At which order in the interaction does each density-matrix bound fail? HMgSeH, (6e, 6o)

The model geometry is planar Cs, with these bond lengths in Å: Mg–Se 2.44; Mg–H1 1.69; Se–H2 1.46. Angles: Se–Mg–H1 180°, H2–Se–Mg 90°. H is the Coulomb Hamiltonian of 6 electrons in the 6 active orbitals of a ¹A′ CASSCF/cc-pVDZ solution, with 21 inner orbitals (16 a′, 5 a″) kept full. The orbitals listed are the canonical Hartree–Fock orbitals of this H. This finite model is defined by its integrals in double precision, and its lower bounds say nothing about the continuum.

Orbitals (Cs labels; main atomic weights; outer means beyond the valence shells):
1 (a′): σ(Se–H2); Se 4p 57%, H2 1s 40%
2 (a′): on Se; Se 4p 82%, Se 4s 9%
3 (a″): Se 4pπ
4 (a′): σ*(Se–H2); H2 1s 41%, Se 4p 39%
5 (a′): outer
6 (a″): outer Se d

The determinant Φ with occupations |222000⟩ lies at −2600.6159 hartree. E is H's lowest singlet eigenvalue, in millihartree (mEh) from there, and −E will be called the correlation energy. Now let F be Φ's Fock operator and H(λ) = F + λ(H − F), with integrals again in double precision. E(λ) is its lowest singlet eigenvalue minus ⟨Φ|H(λ)|Φ⟩. How do the lower bounds on E(λ)/λ² depend on λ?

Energy bounds are rounded outwards (lower ones down, upper ones up). The gaps and percentages that follow come from the printed numbers, and are rounded up where marked ≤.

⟨H⟩ is linear in the one- and two-electron density matrices (the moments), so its minimum under conditions that every state obeys is a lower bound, here certified in interval arithmetic. The minimizing moments are called the optimum. With annihilators a, occupations n = a†a and their total N, ⟨B†B⟩ ≥ 0 for any linear combination B of monomials aa (D), a†a† (Q) or a†a (G). For aaa (T1) or a†aa (T2), the three-electron terms cancel in ⟨B†B + BB†⟩ ≥ 0. The moments are spin-invariant, and obey the sum rules ⟨X(N − 6)⟩ = ⟨XS_z⟩ = 0 for X = 1 or a†a.

The orbital energies are −508, −390, −335, 319, 509, 525 mEh. As λ → 0, E/λ² tends to the MP2 energy. In it, moving electrons i,j → a,b gives −c(x² + y² − xy)/Δ, with the repulsion integrals x = (i,a|j,b) and y = (i,b|j,a), the rise Δ in orbital energies, and c = 1, 2 or 4 orderings of the indices. The largest terms are:
1,1 → 4,4: (1,4|1,4) = 115, so −115²/1654 = −8.0
2,3 → 5,6: (2,5|3,6) = 41 and (2,6|3,5) = −27, so −4×(41² + 27² + 41×27)/1759 = −8.0
2,2 → 5,5: (2,5|2,5) = 73, so −73²/1798 = −3.0
3,3 → 6,6: (3,6|3,6) = 66, so −66²/1720 = −2.5
2,2 → 6,6: (2,6|2,6) = 64, so −64²/1830 = −2.2
1,2 → 4,5: (1,4|2,5) = 28 and (1,5|2,4) = 2, so −4×(28² + 2² − 28×2)/1726 = −1.7
2,3 → 4,6: (2,4|3,6) = 30 and (2,6|3,4) = 15, so −4×(30² + 15² − 30×15)/1569 = −1.7
From unrounded integrals, all terms add up to −33.48 (uncertified).

Bounds on E/λ², from above by the numerically exact full-CI state Ψ, with each gap as a share of that correlation energy. Pauli caps each spin orbital at one electron, and – was not solved.
λ | weight of Φ | upper | D+Pauli | DQ | DG | DQG | DQG+T1 | DQG+T1+T2
1/32 | 0.99998 | −33.729 | −6435 (18979%) | −131.7 (290%) | −38.58 (14%) | −36.87 (9.3%) | −34.128 (1.2%) | –
1/16 | 0.99992 | −33.977 | −3294 (9595%) | −132.6 (290%) | −38.88 (14%) | −37.14 (9.3%) | −34.379 (1.2%) | –
1/8 | 0.9997 | −34.4858 | −1727 (4908%) | −134.4 (290%) | −39.50 (15%) | −37.70 (9.3%) | −34.892 (1.2%) | −34.4860 (≤ 0.00058%)
1/4 | 0.9986 | −35.5538 | −950 (2572%) | −138.3 (289%) | −40.81 (15%) | −38.87 (9.3%) | −35.975 (1.2%) | −35.5545 (0.0020%)
1/2 | 0.9937 | −37.9237 | −578 (1424%) | −147.0 (288%) | −43.80 (15%) | −41.50 (9.4%) | −38.400 (1.3%) | −37.9289 (0.014%)
1 | 0.966 | −43.9158 | −434 (888%) | −169.9 (287%) | −51.78 (18%) | −48.31 (10%) | −44.683 (1.7%) | −43.9678 (0.12%)
2 | 0.716 | −65.625 | −429 (554%) | −241.8 (268%) | −84.34 (29%) | −75.71 (15%) | −69.79 (6.3%) | −66.648 (1.6%)
−1/2 | 0.9961 | −30.0311 | −1178 (3823%) | −118.5 (295%) | −34.21 (14%) | −32.91 (9.6%) | −30.441 (1.4%) | −30.0327 (0.0053%)
−1 | 0.987 | −27.2471 | −700 (2469%) | −109.0 (300%) | −31.05 (14%) | −29.98 (10%) | −27.714 (1.7%) | −27.2549 (0.029%)
seconds at λ = 1 | – | – | 0.03 | 0.04 | 0.07 | 0.09 | 0.2 | 0.6

If a gap in E goes as λᵖ, then doubling λ multiplies the gap in E/λ² by 2ᵖ⁻².
conditions | λ | p
D+Pauli | 1/32 to 1/16 | 2 + log₂(3260.023/6401.271) = 1.0
DQ | 1/32 to 1/16 | 2 + log₂(98.623/97.971) = 2.0
DG | 1/32 to 1/16 | 2 + log₂(4.903/4.851) = 2.0
DQG | 1/32 to 1/16 | 2 + log₂(3.163/3.141) = 2.0
DQG+T1 | 1/32 to 1/16 | 2 + log₂(0.402/0.399) = 2.0
DQG+T1+T2 | 1/2 to 1 | 2 + log₂(0.0520/0.0052) = 5.3
To judge by these couplings: D+Pauli fails already at first order; DQ, DG, DQG and DQG+T1 get the second-order (MP2) term wrong; DQG+T1+T2 has an error that falls much faster than λ².

An eigenvalue is the least value of a condition's mean square over B with coefficients of norm 1. These are uncertified, like the moments below (– if above −10⁻⁵).
λ | 1/8 | 1/4 | 1/2 | 1 | 2 | −1/2 | −1
G at the DQ optimum | −0.0072 | −0.030 | −0.13 | −0.51 | −1.7 | −0.079 | −0.23
T1 at the DQG optimum | −0.00004 | −0.00018 | −0.00084 | −0.0047 | −0.052 | −0.00046 | −0.0015
T2 at the DQG optimum | −0.00007 | −0.00030 | −0.0014 | −0.0077 | −0.080 | −0.00079 | −0.0025

At λ = 1/4, the DQ optimum violates G, for example on orbitals 5 [outer] and 6 [outer Se d]. Take B₁ = a†₆↓a₅↓ and B₂ = a†₅↑a₆↑.
rounded mean of | Ψ | DQ
B₁†B₁ = n₅↓(1−n₆↓) = n₅↓ − n₅↓n₆↓ | 0.0003 | −0.0006
B₂†B₂ = (1−n₅↑)n₆↑ = n₆↑ − n₅↑n₆↑ | 0.0003 | −0.0006
B₁†B₂ = a†₅↓a₆↓a†₅↑a₆↑ = a†₅↑a†₅↓a₆↓a₆↑ | 0.0002 | 0.0029
The last column's −0.0006 for B₁ is already impossible, and the cross term makes it worse. For B = B₁ − B₂, ⟨B†B⟩ = −0.0006 − 0.0006 − 2×0.0029 = −0.0070, against 0.0002 in Ψ.

At λ = 1/4, the DQG optimum violates T1, for example on orbitals 1 [σ(Se–H2)], 2 [on Se] and 4 [σ*(Se–H2)]. For B = a₄↑a₂↓a₁↑ (braces are anticommutators), {B†, B} = n₁↑n₂↓n₄↑ + (1−n₁↑)(1−n₂↓)(1−n₄↑) = 1 − n₁↑ − n₂↓ − n₄↑ + n₁↑n₂↓ + n₁↑n₄↑ + n₂↓n₄↑ has the mean 0.00005 in Ψ, but −0.00009 in that optimum.

At λ = 1/4, the DQG optimum violates T2, for example on orbitals 2 [on Se], 3 [Se 4pπ], 5 [outer] and 6 [outer Se d]. Take B₁ = a†₆↓a₆↑a₅↑ and B₂ = a†₂↓a₆↑a₃↑.
rounded mean of | Ψ | DQG
{B₁†, B₁} = n₅↑n₆↑(1−n₆↓) + (1−n₅↑)(1−n₆↑)n₆↓ = n₆↓ + n₅↑n₆↑ − n₅↑n₆↓ − n₆↑n₆↓ | 0.00025 | 0.00025
{B₂†, B₂} = (1−n₂↓)n₃↑n₆↑ + n₂↓(1−n₃↑)(1−n₆↑) | 0.00016 | 0.00009
{B₁†, B₂} = [n₆↑ + (1−n₆↑)]a†₂↓a†₅↑a₆↓a₃↑ = a†₂↓a†₅↑a₆↓a₃↑ | 0.00017 | 0.00023
In the last column the cross term's size exceeds the Cauchy–Schwarz limit √(0.00025×0.00009) = 0.00015. For B = B₁ − B₂, ⟨B†B + BB†⟩ = 0.00025 + 0.00009 − 2×0.00023 = −0.00012, against 0.00007 in Ψ.

At λ = 2, the DQG optimum violates T1, for example on orbitals 1 [σ(Se–H2)], 3 [Se 4pπ], 4 [σ*(Se–H2)] and 5 [outer]. Take B₁ = a₅↑a₃↑a₁↑ and B₂ = a₄↑a₃↑a₁↑.
rounded mean of | Ψ | DQG
{B₁†, B₁} = n₁↑n₃↑n₅↑ + (1−n₁↑)(1−n₃↑)(1−n₅↑) = 1 − n₁↑ − n₃↑ − n₅↑ + n₁↑n₃↑ + n₁↑n₅↑ + n₃↑n₅↑ | 0.029 | 0.022
{B₂†, B₂} = n₁↑n₃↑n₄↑ + (1−n₁↑)(1−n₃↑)(1−n₄↑) | 0.023 | 0.011
{B₁†, B₂} = [n₁↑n₃↑ − (1−n₁↑)(1−n₃↑)]a†₅↑a₄↑ = −(1 − n₁↑ − n₃↑)a†₅↑a₄↑ | 0.015 | 0.031
In the last column the cross term's size exceeds the Cauchy–Schwarz limit √(0.022×0.011) = 0.016. For B = B₁ − B₂, ⟨B†B + BB†⟩ = 0.022 + 0.011 − 2×0.031 = −0.029, against 0.022 in Ψ.

At λ = −1, the DG optimum violates Q, for example on orbitals 2 [on Se], 3 [Se 4pπ], 5 [outer] and 6 [outer Se d]. Take B₁ = a†₆↑a†₆↓, B₂ = a†₅↑a†₅↓, B₃ = a†₂↑a†₂↓ and B₄ = a†₃↑a†₃↓.
rounded mean of | Ψ | DG
B₁†B₁ = (1−n₆↑)(1−n₆↓) = 1 − n₆↑ − n₆↓ + n₆↑n₆↓ | 0.9936 | 0.9938
B₂†B₂ = (1−n₅↑)(1−n₅↓) = 1 − n₅↑ − n₅↓ + n₅↑n₅↓ | 0.9933 | 0.9932
B₃†B₃ = (1−n₂↑)(1−n₂↓) = 1 − n₂↑ − n₂↓ + n₂↑n₂↓ | 0.0028 | 0.0026
B₄†B₄ = (1−n₃↑)(1−n₃↓) = 1 − n₃↑ − n₃↓ + n₃↑n₃↓ | 0.0017 | 0.0024
B₁†B₂ = a₆↓a₆↑a†₅↑a†₅↓ = a†₅↑a†₅↓a₆↓a₆↑ | 0.0017 | 0.0024
B₁†B₃ = a₆↓a₆↑a†₂↑a†₂↓ = a†₂↑a†₂↓a₆↓a₆↑ | 0.0277 | 0.0358
B₁†B₄ = a₆↓a₆↑a†₃↑a†₃↓ = a†₃↑a†₃↓a₆↓a₆↑ | 0.0320 | 0.0415
B₂†B₃ = a₅↓a₅↑a†₂↑a†₂↓ = a†₂↑a†₂↓a₅↓a₅↑ | 0.0336 | 0.0351
B₂†B₄ = a₅↓a₅↑a†₃↑a†₃↓ = a†₃↑a†₃↓a₅↓a₅↑ | 0.0232 | 0.0353
B₃†B₄ = a₂↓a₂↑a†₃↑a†₃↓ = a†₃↑a†₃↓a₂↓a₂↑ | 0.0017 | 0.0006
For B = B₁ + B₂ − 9B₃ − 11B₄, the last column gives ⟨B†B⟩ = 0.9938 + 0.9932 + 81×0.0026 + 121×0.0024 + 2×0.0024 − 18×0.0358 − 22×0.0415 − 18×0.0351 − 22×0.0353 + 198×0.0006 = −0.3542, against 0.4416 in Ψ.

The DQ gap is 16 times the DG gap with repulsion (λ = 1), and 21 times it with attraction (λ = −1).